6 repelling beads joined by 10 springs into a wheel with 5 spokes

Classical beads a to f move in a plane. Each of the springs ab, ac, af, bc, bd, be, bf, cd, de, ef has the energy r²/2, and each of the 15 pairs of beads adds −ln r, r being their distance. Springs can cross. Enclose the lowest energy E₀.

Bounds are rounded outwards (lower ones down, upper ones up), the best c down, and energies in other dimensions up. Gaps come from the printed bounds.

For any w > 0, −ln r ≥ m(w) − wr²/2 with m = (1 + ln w)/2, and equality at w = 1/r². Giving each pair a weight w leaves Σ m(w) plus a quadratic form in the positions, with the matrix Ω = L − L(w), where L is the springs' graph Laplacian and L(w) that of the weights. So Ω ⪰ 0 proves E₀ ≥ Σ m(w).

Equal weights. The degrees are 3, 5, 3, 3, 3, 3, and det(λ − L) = λ(λ − 6)(λ² − 7λ + 11)². Its lowest nonzero root, 2.38197, must cover the eigenvalue 6w of L(w), so w = 0.3969 (rounded down) and E₀ ≥ 0.56.

Paths. There are 10, 5 pairs at graph distances D = 1, 2. Try w = c/D². By Cauchy–Schwarz a pair's r² is at most D times the sum of r² along a shortest path, so it loads each spring there by c/D, shared equally among such paths. The loads, divided by c, are
ab ac af bc bd be bf cd de ef: 1 + 1/2 = 1.5
Loads up to 1 keep Ω ⪰ 0, so c ≈ 0.6667. The unrounded c gives m ≈ 0.2973, −0.3959 and E₀ ≥ 0.99. Testing Ω directly allows c = 0.7247, for 1.61.

Free weights. E is convex in the Gram matrix of the beads, so its minimum in 5 dimensions is easy to find, and its unrounded distances give the best w, here rounded down.
pairs | D | r | w | m
ab bc bd be bf | 1 | 1.122 | 0.793 | 0.3840
ac af cd de ef | 1 | 1.319 | 0.574 | 0.2224
ad ae ce cf df | 2 | 2.135 | 0.219 | −0.2593
Ω has the diagonal 0.621, 1.035, 0.621, 0.621, 0.621, 0.621, and exact elimination finds only the positive pivots 0.621, 0.966, 0.203, 0.007, 0.006. So E₀ ≥ 1.735. Weights of 14 digits (<0.01 s) give 1.7462595, and with the best of 150 descents in 2D,
1.7462595 ≤ E₀ ≤ 1.7462596.

Relative to the spring energy, which the virial theorem fixes at 7.5, the gap is 16% with equal weights, 10% with paths, 1.8% with the best c and under 0.0001% with free weights. The relaxed optimum spans 2 dimensions (numerically), with Σx² = 3.15, 3.15 along its principal axes. In 1D the best found is 4.870.